Bosons with frustrated hopping on the pyrochlore lattice at fixed chemical potential: moment bootstrap

Each site of the infinite pyrochlore lattice (corner-sharing tetrahedra) holds any number of bosons, n = b†b. A site has 6 neighbours.
H = Σ_⟨ij⟩ (b_i†b_j + h.c.) + 15 Σ n_i(n_i − 1) − Σ n_i.
Bound e, the lowest energy per site over all particle numbers.

Bounds and proved ranges are rounded outwards (lower ends down, upper ends up). Gaps come from the rounded bounds.

For a first lower bound, dropping (b_i + b_j)†(b_i + b_j) ≥ 0 from every bond leaves 15n(n − 1) − 7n on each site. For n = 0, 1, 2, … this convex function starts 0, −7, 16, 69, so e ≥ −7.

Trial states give the upper bounds −1.167 from a mean-field product with ⟨n⟩ = 0.74 and |⟨b⟩| = 0.49; −1.264 from a product of clusters of 4 sites.

The bootstrap works with the moments of a large periodic lattice's ground state, which stays a ground state when averaged over the space group, complex conjugation and the global phase. Let 1 be a neighbour of site 0, and average over the choices. Then
e = −⟨n⟩ + 15⟨b†²b²⟩ + 6⟨b₀†b₁⟩.
Minimizing this under constraints that the ground state obeys gives a lower bound. For any operators O, the matrix ⟨O†O′⟩ is positive (positivity), and ⟨[H, O]⟩ = 0 (stationarity). As no O can lower the energy, the matrix G(O, O′) = ½⟨O†[H, O′] + O′†[H, O]⟩ is positive too (stability). For example,
G(b, b) = ⟨n⟩ − 30⟨b†²b²⟩ − 6⟨b₀†b₁⟩
G(b†, b†) = −1 + 59⟨n⟩ + 30⟨b†²b²⟩ + 6⟨b₀†b₁⟩
G(n, n) = −6⟨b₀†b₁⟩
G(b², b²) = −28⟨b†²b²⟩ − 60⟨b†³b³⟩ − 12⟨b₀†²b₀b₁⟩
G(b†b², b†b²) = −29⟨b†²b²⟩ − 89⟨b†³b³⟩ − 30⟨b†⁴b⁴⟩ − 12⟨b₀†²b₀b₁⟩ − 6⟨b₀†³b₀²b₁⟩
G(b†², b†²) = 56 + 472⟨n⟩ + 388⟨b†²b²⟩ + 60⟨b†³b³⟩ + 24⟨b₀†b₁⟩ + 12⟨b₀†²b₀b₁⟩
G(b, b†b²) = −29⟨b†²b²⟩ − 30⟨b†³b³⟩ − 6⟨b₀†²b₀b₁⟩

The first rung is positivity for the operators 1, b₀², b₀³, and b, b† and n on site 0 and its 6 neighbours. Later rungs add stationarity and stability, which grow with the moments in use, and these groups of operators with their adjoints (not counting any that the first rung has):
hops (12 operators): b_i†b_j, n_j on bonds at site 0
far (36 operators): b within two steps
cubics (62 operators): b_i, n_i b_i, n_i b_j, b_i†b_j² on the hops' bonds
pairs (25 operators): b_i², b_i b_j there
quartics (37 operators): b_i†²b_i², b_i†²b_i b_j, n_i n_j there
integers: ⟨O†(n₀ − m)(n₀ − m − 1)O′⟩ is positive, for m = 0…3 and O of degree 2 or less
Each dual certificate is checked in interval arithmetic. Its residual is controlled by a priori bounds ⟨b†ᵏbᵏ⟩ ≤ 1.3, 0.29, 0.14, 0.062, … for k = 1, 2, …, which follow from G(bᵏ, bᵏ) ≥ 0.

Each row keeps the earlier constraints. Where there was a choice, the first column shows the gap that each candidate would leave, and the best was taken. Gaps to −1.264 are relative to the size of the best trial state's hopping energy, which is 0.599.
gap if added | added | moments | largest matrix | e ≥ | gap | seconds (other candidates excluded)
– | first rung | 9 | 8 | −3.001 | 290% | 0.03
– | stationarity and stability | 16 | 8 | −3.001 | 290% | 0.04
hops 198%, far 290%, cubics 42%, pairs 290%, quartics 290%, integers 289%* | cubics | 67 | 38 | −1.516 | 42% | 0.1
hops 42%, far 42%, pairs 41%, quartics 42%, integers 40% | integers | 115 | 38 | −1.505 | 40% | 0.2
hops 40%, far 40%, pairs 40%, quartics 40% | far | 199 | 56 | −1.502 | 40% | 0.6
hops 40%, pairs 40%, quartics 40% | quartics | 235 | 56 | −1.501 | 40% | 0.5
hops 39%, pairs 40% | hops | 706 | 57 | −1.498 | 39% | 4
– | pairs | 706 | 57 | −1.497 | 39% | 5
The last rung has 68 stationarity equations. Its gap is 159% without stability, 44% without cubics, 40%* without quartics, 40% without far, 40% without hops, 40% without integers and still 39% without stationarity or without pairs. An asterisk means that the solver stalled short of the optimum, and the entry is the best that was certified with those constraints or some of them.

Some optimal moments of the first and last rungs follow. They are uncertified, and quantities at an optimum use their unrounded values. Extremizing a moment on the last rung, with the energy held below the best trial state's, proves a range for it. A dash marks a first-rung moment that isn't in e, or a range that wasn't calculated.
moment | first rung | last rung | proved range
⟨n⟩ | 1.00 | 0.62 | 0.48 to 1.01
⟨b†²b²⟩ | 0.000 | 0.005 | 0.0008 to 0.020
⟨b₀†b₁⟩ | −0.333 | −0.158 | −0.160 to −0.081
⟨n₀n₁⟩ | – | 0.338 | –
⟨b†³b³⟩ | – | 0.0001 | –
At the last optimum, G(b, b†b²)² ≤ G(b, b) G(b†b², b†b²) reads 0.0561² ≤ 1.42 × 0.0284. The bounds leave open whether the density is exactly 1. Maximizing e under the same constraints, with no trial state, gives e ≤ −1.163. In all, −1.497 ≤ e ≤ −1.264. Fitted to the last rung's moments, the operator A ≈ b₀ + 10.4n₀b₀ + 0.68 Σ_j b_j + 0.01n₀ Σ_j b_j + 0.28 Σ_j n_j b_j has ⟨A†A⟩ = 0.0016 before rounding, against 0.62 for its first term alone, so its square is a nearly tight constraint.

With stationarity, stability, cubics, integers and far added, at other chemical potentials:
coefficient of Σ n | e ≥ | trial state's e | ⟨n⟩
−17/2 | −8.86 | −8.66 | 0.970 to 1.007
−16 | −16.37 | −16.16 | 0.985 to 1.011